Effective mass along ∇x from the ground state's density, in a face-centred cubic lattice with space group Fd3̄m

In the infinite continuum, H = −∇² + (∇²√ρ)/√ρ has ground state √ρ, where

ρ = 1 + 0.15 C₁ − 0.04 C₂
C₁ = sin(x + y) sin z + cos(x − y) cos z
C₂ = cos(3x + y + z) + cos(3x + y − z) + cos(3x − y + z) − cos(3x − y − z) + cyclic

For small k along ∇x the lowest band is φ|k|². Bound φ = m/m*, which is also a mean-field condensate's superfluid fraction at this density. “+ cyclic” adds the two images, under x → y → z → x, of all the terms before it in its sum.

Bounds are rounded outwards (lower ones down, upper ones up). Percentages come from the printed numbers.

For periodic u, the state √ρ exp(iκ(x + u)) has energy κ²J, where J = ⟨ρ|∇(x + u)|²⟩ is a mean over the cell. The best u is exact to order κ², so φ = min J. Subdividing the cell proves 0.44 ≤ ρ ≤ 1.56, so φ ≥ 0.44. By Cauchy–Schwarz, any conserved current also gives a lower bound. A uniform one gives φ ≥ 1/⟨1/ρ⟩ ≥ 0.97, and straight streamlines (Leggett) the mean of each line's harmonic mean, φ ≥ 0.97. At fixed x, ρ averages to 1, so no u(x) improves on φ ≤ 1.

Any u has a residual r = ∇·ρ∇(x + u), and correcting it would lower J by exactly ⟨r (−∇·ρ∇)⁻¹ r⟩. Replacing ρ there by its extremes puts the minimum between J − R/0.44 and J − R/1.56, where R = ⟨r (−∇²)⁻¹ r⟩. These 16 waves are needed, with −∇²f = tf:

wave | t | mean square
f₁ = cos(x + y) sin z − sin(x − y) cos z | 3 | 1/2
f₂ = sin(3x + y) cos z + cos(3x − y) sin z | 11 | 1/2
f₃ = sin(x + 3y) cos z − cos(x − 3y) sin z + cos(x + y) sin 3z + sin(x − y) cos 3z | 11 | 1
f₄ = cos 2x sin 2y + cos 2x sin 2z | 8 | 1/2
f₅ = sin 2x cos 2y cos 2z | 12 | 1/8
f₆ = sin 4x | 16 | 1/2
f₇ = sin 4y cos 2z + cos 2y sin 4z | 20 | 1/2
f₈ = sin 4x sin 2y sin 2z | 24 | 1/8
f₉ = cos 2x cos 4y sin 2z + cos 2x sin 2y cos 4z | 24 | 1/4
f₁₀ = sin 4x cos 4y + sin 4x cos 4z | 32 | 1/2
f₁₁ = cos 4x sin 4y cos 2z + cos 4x cos 2y sin 4z | 36 | 1/4
f₁₂ = sin 2x sin 4y sin 4z | 36 | 1/8
f₁₃ = cos 6x sin 2y + cos 6x sin 2z | 40 | 1/2
f₁₄ = cos 2x sin 6y + cos 2x sin 6z | 40 | 1/2
f₁₅ = sin 6x cos 2y cos 2z | 44 | 1/8
f₁₆ = sin 2x cos 6y cos 2z + sin 2x cos 2y cos 6z | 44 | 1/4

∇x·∇C₁ = f₁ and ∇x·∇C₂ = −6 f₂ − 2 f₃. So u = 0 has r = 0.15 f₁ + 0.24 f₂ + 0.08 f₃ and R = 0.15²×(1/2)/3 + 0.24²×(1/2)/11 + 0.08²×1/11 ≈ 0.006950, giving 0.9842 ≤ φ ≤ 0.9956. Next vary u in f₁, f₂ and f₃.

−∇·(C₁∇f₁) = 2 f₄ − 3 f₅
−∇·(C₂∇f₁) = −2 f₅ − 4 f₆ + 6 f₇ − 8 f₈ + 8 f₉
−∇·(C₁∇f₂) = 4 f₄ + 5 f₅ + 6 f₆ + 8 f₈
−∇·(C₂∇f₂) = −4 f₄ + 12 f₅ − 24 f₈ + 12 f₉ + 16 f₁₀ + 18 f₁₁ + 20 f₁₃ + 22 f₁₅
−∇·(C₁∇f₃) = 4 f₄ + 10 f₅ + 7 f₇ − 8 f₉
−∇·(C₂∇f₃) = −24 f₈ + 12 f₉ + 16 f₁₀ + 18 f₁₁ − 36 f₁₂ + 20 f₁₄ + 22 f₁₆

With coefficients c₁, c₂ and c₃, J = 1 − 0.15 c₁ − 0.24 c₂ − 0.16 c₃ + 1.5 c₁² + 5.5 c₂² + 11 c₃². Near its minimum, u = 0.05 f₁ + 0.022 f₂ + 0.007 f₃ has J ≈ 0.993051 and
r = −0.002 f₂ + 0.003 f₃ − 0.03592 f₄ + 0.00206 f₅ − 0.0278 f₆ + 0.00465 f₇ − 0.07024 f₈ + 0.03832 f₉ + 0.01856 f₁₀ + 0.02088 f₁₁ − 0.01008 f₁₂ + 0.0176 f₁₃ + 0.0056 f₁₄ + 0.01936 f₁₅ + 0.00616 f₁₆.
Then R ≈ 0.000162 (its largest parts being 50% from f₄, 16% from f₈ and 15% from f₆), so 0.99268 ≤ φ ≤ 0.99295. The best u has the symmetry of ∇x·∇ρ, and all such waves up to a cutoff give:

symmetrized waves in u | J ≤ | φ ≥ | φ ≤ | width/(1 − φ) | time
4 with t ≤ 11 | 0.99297 | 0.99277 | 0.99292 | 2.1% | 1 ms
9 with t ≤ 20 | 0.992943 | 0.992806 | 0.992905 | 1.4% | 4 ms
20 with t ≤ 36 | 0.992885 | 0.992866 | 0.992880 | 0.20% | 14 ms
46 with t ≤ 68 | 0.99287539 | 0.99287497 | 0.99287528 | 0.0044% | 4 ms
102 with t ≤ 120 | 0.99287517 | 0.99287515 | 0.99287517 | 0.00028% | 16 ms

So 1.00717595 ≤ m*/m ≤ 1.00717598. Second order in ρ − 1 gives 1 − 0.006950, which is provably too high, by about 2.5% of 1 − φ.

Changing the modulation gives:

ρ | second order | certified φ
1 + 0.075 C₁ − 0.02 C₂ | 0.99826 | [0.99825, 0.99826]
1 − 0.04 C₂ | 0.99680 | [0.99677, 0.99678]
1 + 0.15 C₁ | 0.99625 | [0.99623, 0.99624]